The monomer–dimer gas on the four-dimensional hypercubic lattice with two types of bond

The infinite four-dimensional hypercubic lattice has a site at each integer (r₁,r₂,r₃,r₄). Sites that differ by (1,0,0,0) or (0,1,0,0) share a bond of type 1, and those that differ by (0,0,1,0) or (0,0,0,1) share a bond of type 2. Dimers cover bonds, no two sharing a site, with activity 2z on type 1 and z on type 2, where z = 2. Bound the pressure p = lim (ln Z)/N per site.

Bounds are rounded outwards (lower ones down, upper ones up), and the gaps between them come from the printed numbers.

By Heilmann–Lieb the matching polynomial's roots are real, with squares x ≤ 4×11 = 44, as a path continues along bonds of total weight at most 11. So p is the mean of g(x) = ½ ln(1 + 2x), whose derivatives alternate in sign. By Godsil, ⟨xᵏ⟩ counts closed walks of length 2k on the tree of self-avoiding paths, each outward step weighted by its activity over z.

From any site, the paths of 1, 2, … steps weigh 12, 124, 1284, 13028, 132636, and the closed walks of 2, 4, … steps 12, 12² + 4×2×10 + 4×11 = 268, 12³ + 2×12×124 + 4×2×10² + 4×11² + 1284 = 7272, then 217572 and 6905832.
With six rings of 4 bonds per cell, of total weight 33, the mean first departs from that on the tree of all non-reversing paths at k = 4: 217836 − 8×33 = 217572.

For k = 0, 1, …, the moments mₖ = ⟨xᵏ⟩ begin 1, 12, 268, 7272, 217572, 6905832, 228069424, 7750130736. The means of (44 − x)xᵏ begin 32, 260, 4520, 102396, 2667336, 75787184.

A Gauss, Radau or Lobatto rule replaces the spectrum by a few weighted nodes with the same moments up to order K, fixing none, one or both ends of x's range as nodes. The others are the roots of a polynomial that is orthogonal under the weight which vanishes at those ends. The rule integrates a Hermite interpolant of g, whose remainder has one sign, so rules with a node at 0 give lower bounds and the others upper bounds.
K = 1: Lobatto gives (8/11) g(0) + (3/11) g(44), so p ≥ 0.612.
   Gauss gives g(12), so p ≤ 1.610.
K = 2: Radau gives (31/67) g(0) + (36/67) g(67/3), so p ≥ 1.026.
   Radau gives (256/287) g(65/8) + (31/287) g(44) ≈ 1.2701 + 0.2424, so p ≤ 1.513.
K = 3: Lobatto gives (963/2486) g(0) + 0.5619 g(226/13) + (193/3806) g(44) ≈ 0 + 1.0050 + 0.1138, so p ≥ 1.118.
   Gauss, from the roots of 31x² − 1014x + 3860, gives 0.6821 g(4.398) + 0.3179 g(28.31) ≈ 0.7783 + 0.6444, so p ≤ 1.423.
K = 4: Radau, from the roots of 965x² − 41373x + 339207, gives 0.29879 g(0) + 0.49645 g(11.04) + 0.20476 g(31.83) ≈ 0 + 0.779 + 0.427, so p ≥ 1.206.
   Radau, from the roots of 4815x² − 131342x + 387035, gives 0.6049 g(3.361) + 0.3693 g(23.92) + 0.02579 g(44) ≈ 0.6182 + 0.7180 + 0.0579, so p ≤ 1.395.
K = 5: Lobatto, from the roots of 387035x² − 14417340x + 98213619, gives 0.2647 g(0) + 0.46675 g(8.9742) + 0.2548 g(28.28) + 0.01378 g(44) ≈ 0 + 0.6865 + 0.5163 + 0.0309, so p ≥ 1.233.
   Gauss, from the roots of 101351x³ − 5383176x² + 69575127x − 129234828, gives 0.4959 g(2.224) + 0.36413 g(16.833) + 0.1400 g(34.06) ≈ 0.4203 + 0.6456 + 0.2965, so p ≤ 1.363.

Gaps are relative to the last row's midpoint, p ≈ 1.31.
K | p ≥ | p ≤ | gap/p
6 | 1.263 | 1.351 | 6.7%
7 | 1.274 | 1.337 | 4.8%
8 | 1.287 | 1.331 | 3.4%
9 | 1.291 | 1.324 | 2.5%
These rules and 9 exact moments took 2 s. The Mayer series begins 12 − 268 + 9696 − 435144 ≈ −425704, with growing terms. At K = 8, knowing only x ≤ 88 gives p ≤ 1.335, and having no ceiling p ≤ 1.337, which multiply the gap by 1.1 and 1.1.

The covered share of the sites is ρ = ⟨zx/(1 + zx)⟩. Its derivatives in x alternate too, and the rules without the top node are Padé approximants. These are the first few.
ρ ≤ 12z/(1 + 12z) = 0.9600
ρ ≥ 36z/(3 + 67z) ≥ 0.5255
ρ ≤ (372z + 3860z²)/(31 + 1014z + 3860z²) ≤ 0.9249
ρ ≥ (11580z + 237856z²)/(965 + 41373z + 339207z²) ≥ 0.6765
ρ ≤ (1216212z + 37436044z² + 129234828z³)/(101351 + 5383176z + 69575127z² + 129234828z³) ≤ 0.8965
K = 9 gives 0.785 ≤ ρ ≤ 0.860. The Bethe approximation, which ignores rings, gives p ≈ 1.3078, and that is not excluded by the bounds.